Cutting an 11-site piece of the triangular lattice into fragments: lower bounds in the Hubbard model

The sites, with one orbital each, lie on a triangular grid:

 1   2       3   4
   5   6   7   8
     9  10  11

The 19 nearest-neighbour bonds are 1–2, 3–4, 5–6–7–8, 9–10–11, 1–5, 2–5, 2–6, 3–7, 3–8, 4–8, 5–9, 6–9, 6–10, 7–10, 7–11 and 8–11. The Hamiltonian is H = −t Σ hᵢⱼ + U Σ nᵢ↑nᵢ↓, where hᵢⱼ = Σσ (c†ᵢσ cⱼσ + h.c.) hops along a bond. Here t = 1 and U = 12, so energies are in units of t.

We bound E₀, the lowest energy of this finite lattice model with 11 electrons, using interacting pieces of at most six sites.

Bounds are rounded outwards (lower ones down, upper ones up), unless marked “about”. Gaps and percentages come from the printed numbers.

From above, the best determinant found gives −2.311 and a Lanczos vector of spin 1/2 over 213,444 determinants gives E₀ ≤ −3.066, with a hopping energy of −5.84. For a lower bound, put xᵢ = nᵢ − 1 and qᵢ = xᵢ²/2. Since Σxᵢ = 0, the on-site terms equal 12Σqᵢ, and any multiple μΣxᵢ can be subtracted. If H is cut into pieces, E₀ is at least the sum of their lowest eigenvalues, each taken over all electron numbers N and spins S (Anderson's bound).

Start with the stars (a site and its neighbours). A piece that lies inside a larger one is dropped. Each term is shared equally among those of the five pieces that contain it. Here μ = 0.6. Like pieces share a row.

piece | how many | N, S | energy ≥
−(h₁₂ + h₁₅) − 0.5(h₂₅ + h₂₆ + h₅₆ + h₅₉) − (1/3)h₆₉ + 12q₁ + 6(q₂ + q₅) + 3q₆ + 4q₉ − 0.6x₁ − 0.3(x₂ + x₅) − 0.15x₆ − 0.2x₉ | 2 | 5, 1/2 | −0.99991
−0.5(h₂₅ + h₂₆ + h₅₆ + h₅₉ + h₉,₁₀) − (1/3)(h₆₇ + h₆₉ + h₆,₁₀ + h₇,₁₀) + 6(q₂ + q₅) + 3(q₆ + q₇) + 4(q₉ + q₁₀) − 0.3(x₂ + x₅) − 0.15(x₆ + x₇) − 0.2(x₉ + x₁₀) | 2 | 6, 0 | −0.83008
−(1/3)(h₆₇ + h₆₉ + h₆,₁₀ + h₇,₁₀ + h₇,₁₁) − 0.5(h₉,₁₀ + h₁₀,₁₁) + 3(q₆ + q₇) + 4(q₉ + q₁₀ + q₁₁) − 0.15(x₆ + x₇) − 0.2(x₉ + x₁₀ + x₁₁) | 1 | 5, 1/2 | −0.60994

So E₀ ≥ −2×0.99991 − 2×0.83008 − 0.60994 = −4.26992. The pieces' ground states disagree: ⟨h₅₆⟩ is 0.09 in {2, 5, 6, 7, 9, 10} but 0.50 in {1, 2, 5, 6, 9} (the symmetry-averaged trial state has 0.29), and ⟨q₉⟩ is 0.011 in {1, 2, 5, 6, 9} but 0.037 in {2, 5, 6, 7, 9, 10} (the trial state has 0.018). Moving a little of a term to the piece where it contributes the higher energy raises the sum.

The next table tunes the shares, then adds a free-electron piece that spans the whole graph (its minimum is −Σ|one-electron levels|), and then lets overlapping pieces trade terms Sᵢ·Sⱼ, xᵢxⱼ and longer hops that cancel in the sum. Each entry has its own tuned μ.

pieces | how many | sites in each | equal | tuned | free piece | trades | gap/hopping energy | seconds
bonds | 19 | 2 | −17.599 | −17.329 | −12.500 | −12.500 | 162% | 1.7
stars | 5 | 5–6 | −4.270 | −3.522 | −3.522 | −3.428 | 6.2% | 8.3
connected triples | 34 | 3 | −9.250 | −5.831 | −5.831 | −5.729 | 46% | 7.7
triangles | 9 | 3 | −7.558 | −6.162 | −6.162 | −6.084 | 52% | 0.9
connected sets of four | 59 | 4 | −8.699 | −4.309 | −4.309 | −4.150 | 19% | 45
fused triangles (joined in pairs where they share a bond) | 8 | 4 | −5.521 | −4.584 | −4.584 | −4.509 | 25% | 1.7

For the stars, the three steps remove 62%, 0% and 8% of the equal shares' gap. Without the free piece, the tuned bonds do worse than simply dropping U, which gives about −16.11.

Here is a whole certificate on the stars, with the shares from the column “tuned” rounded. Here μ = 0.07. Copies are images under the symmetry (1↔4, 2↔3, 5↔8, 6↔7, 9↔11). A piece's slack is its mean in the symmetry-averaged trial state less its bound.

piece | copies | N, S | energy ≥ | slack
−(h₁₂ + h₁₅) − 0.87h₂₅ − 0.5h₂₆ − 0.42h₅₆ − 0.46h₅₉ − 0.12h₆₉ + 12q₁ + 10.42q₂ + 10.14q₅ + 0.16q₆ + 0.65q₉ − 0.07x₁ + 0.04x₂ + 0.2x₅ − 0.14x₆ − 0.03x₉ | 2 | 6, 0 | −0.829 | 0.049
−0.13h₂₅ − 0.5h₂₆ − 0.58h₅₆ − 0.54h₅₉ − 0.48h₆₇ − 0.8h₆₉ − 0.56h₆,₁₀ − 0.16h₇,₁₀ − 0.57h₉,₁₀ + 1.58q₂ + 1.86q₅ + 11.35q₆ + 0.26q₇ + 10.1q₉ + 1.94q₁₀ − 0.11x₂ − 0.27x₅ + 0.17x₆ − 0.15x₇ + 0.01x₉ − 0.08x₁₀ | 2 | 7, 1/2 | −0.772 | 0.143
−0.04h₆₇ − 0.08(h₆₉ + h₇,₁₁) − 0.28(h₆,₁₀ + h₇,₁₀) − 0.43(h₉,₁₀ + h₁₀,₁₁) + 0.23(q₆ + q₇) + 1.25(q₉ + q₁₁) + 8.12q₁₀ + 0.05(x₆ + x₇) − 0.05(x₉ + x₁₁) + 0.09x₁₀ | 1 | 5, 3/2 | −0.326 | 0.078

So E₀ ≥ −2×0.829 − 2×0.772 − 0.326 = −3.528. The slacks of all copies add up to 0.462, which is this certificate's gap, and 62% of that lies in the piece on {2, 5, 6, 7, 9, 10} and its image. The best entry in the table of all the cuts gives −3.428 ≤ E₀ ≤ −3.066.